Classical spins with Dzyaloshinskii–Moriya and single-ion terms on the honeycomb lattice, with J₁, D₁, J₂ and A

The infinite honeycomb lattice consists of the integer points (x, y) with x − y not divisible by 3, with metric R² = x² + xy + y². Each site has a classical unit vector S in three dimensions, and each pair of class 1 has the energy J₁ S·S′ + D₁ n·(S×S′) and each pair of class 2 has the energy J₂ S·S′. For the separation (x, y) from S to S′, n is the shortest integer vector along (x + y, −x, −y). Each site adds A(S_x + S_y + S_z)².

class | R² | example | pairs per site
1 | 1 | (1,0) to (0,1) | 3/2
2 | 3 | (2,0) to (0,1) | 3

Bound the ground-state energy per site, E₀, for (J₁, D₁, J₂, A) = (−2, −5, −2, 1), (4, 1, 3, −2), (2, 3, −1, −1) and (5, −2, −3, 3).

Decimal bounds are rounded outwards (lower ones down, upper ones up). Gaps come from the printed bounds.

The Luttinger–Tisza method relaxes |S| = 1 on every site to ⟨|S|²⟩ = 1 on average. The energy is then a quadratic form in Fourier modes, so E₀ ≥ min λ(k), where λ is the lowest eigenvalue of Λ = ½ Σ M e^(ik·r), summed over the separations r from one sublattice to another, with M the matrix of a bond S·MS′ (and twice the single-ion matrix at r = 0). Here k·r = ux + vy, and the sublattices are those of (0,1) and (1,0). The nonzero upper entries are
Λ(1x,1x) = Λ(1y,1y) = Λ(1z,1z) = Λ(2x,2x) = Λ(2y,2y) = Λ(2z,2z) = J₂(cos(2u−v) + cos(u+v) + cos(u−2v)) + A
Λ(1x,1y) = Λ(1x,1z) = Λ(1y,1z) = Λ(2x,2y) = Λ(2x,2z) = Λ(2y,2z) = A
Λ(1x,2x) = Λ(1y,2y) = Λ(1z,2z) = (1/2)J₁(e^(i(u−v)) + e^(iv) + e^(−iu))
Λ(1x,2y) = (1/2)D₁(e^(i(u−v)) − e^(iv))
Λ(1x,2z) = (1/2)D₁(e^(i(u−v)) − e^(−iu))
Λ(1y,2x) = −(1/2)D₁(e^(i(u−v)) − e^(iv))
Λ(1y,2z) = (1/2)D₁(e^(iv) − e^(−iu))
Λ(1z,2x) = −(1/2)D₁(e^(i(u−v)) − e^(−iu))
Λ(1z,2y) = −(1/2)D₁(e^(iv) − e^(−iu))

Symmetric points of the zone, with some exact eigenvalues, are:
k₁ = (0°, 0°): (6J₂ − 3J₁)/2 (×2), (3J₁ + 6J₂)/2 (×2), (6J₂ + 6A − 3J₁)/2, (3J₁ + 6J₂ + 6A)/2
k₂ = (120°, 0°): −3J₂/2 (×2), and four more
k₃ = (120°, 60°): (−J₁ − 2J₂)/2, (J₁ − 2J₂)/2, and four more

For (−2, −5, −2, 1), the largest singular value of M is √54 in class 1 and 2 in class 2, and the single-ion term is at least 0, so term by term E₀ ≥ −(3/2)·√54 − 3·2 ≥ −17.03.
In floating point, λ = −9, −3.1485, −4 at the symmetric points. The least found is −9.2509, at k = (11.9°, −11.9°). A grid of N steps along each reciprocal period misses at most B(2π/N)²/8, where B sums bounds on Λ's second derivatives in those phases. With B = 134/9, the grids N = 8, 64, 8192 (refined only where needed, in interval arithmetic) have the least λ = −9.2097, −9.2498, −9.2509, and so prove E₀ ≥ −10.4, −9.268, −9.2510, in 0.5 s. The eigenvector there is elliptical, with axis ratio 0.52 on the first sublattice.
Noncoplanar spins, optimized in the 20-site cell with periods (1,1), (15,−15) (directions not listed), have energies per site, coupling by coupling, of (−2.84628, −1.86397, −5.16891, 0.76667) and E ≤ −9.1124. So −9.2510 ≤ E₀ ≤ −9.1124. Relative to the size of the upper bound, the gaps were 87% (terms) and 1.5% (Luttinger–Tisza).

For (4, 1, 3, −2), the largest singular value of M is √18 in class 1 and 3 in class 2, and the single-ion term is at least −6, so term by term E₀ ≥ −(3/2)·√18 − 3·3 − 6 ≥ −21.37.
Here λ = −3, −10.8541, −11.1962 at the symmetric points. The least found is −11.4743, at k = (100.1°, 0°). With B = 142/9, the grids N = 8, 64, 8192 have the least λ = −11.3732, −11.4721, −11.47426, and so prove E₀ ≥ −12.6, −11.492, −11.4743, in 0.3 s. The eigenvector there is elliptical, with axis ratio 0.19 on the first sublattice.
Noncoplanar spins, optimized in the 8-site cell with periods (3,0), (−2,4) (directions not listed), have energies (−1.98186, −0.55117, −3, −5.75416) and E ≤ −11.2871. So −11.4743 ≤ E₀ ≤ −11.2871. The gaps were 89% (terms) and 1.7% (Luttinger–Tisza).

For (2, 3, −1, −1), the largest singular value of M is √22 in class 1 and 1 in class 2, and the single-ion term is at least −3, so term by term E₀ ≥ −(3/2)·√22 − 3·1 − 3 ≥ −13.04.
Here λ = −9, −4.7434, −5.4244 at the symmetric points. The least found is −9.0097, at k = (6.7°, −6.7°). With B = 26/3, the grids N = 8, 64, 8192 have the least λ = −9, −9.0097, −9.0097, and so prove E₀ ≥ −9.67, −9.021, −9.0098, in 3 s. The eigenvector there is elliptical, with axis ratio 0.23 on the first sublattice.
Collinear spins with periods (1,1), (−1,2), pointing along [−1,−1,−1] at (1,0); [1,1,1] at (0,1), have energies (−3, 0, −3, −3) and E = −9. So −9.0098 ≤ E₀ ≤ −9. The gaps were 45% (terms) and 0.11% (Luttinger–Tisza).

For (5, −2, −3, 3), the largest singular value of M is √33 in class 1 and 3 in class 2, and the single-ion term is at least 0, so term by term E₀ ≥ −(3/2)·√33 − 3·3 ≥ −17.62.
Here λ = −33/2, 3.5917, −0.0498 at the symmetric points. The least found is −33/2, at k₁. With B = 158/9, the grids N = 8, 64, 8192 each have the least λ = −33/2, and so prove E₀ ≥ −17.9, −16.522, −16.5001.
Collinear spins with periods (1,1), (−1,2), pointing along [1,0,−1] at (1,0); [−1,0,1] at (0,1), have energies (−15/2, 0, −9, 0) and E = −33/2. So −16.5001 ≤ E₀ ≤ −33/2. The gaps were 6.8% (terms) and 0.00061% (Luttinger–Tisza, all from the grid and rounding).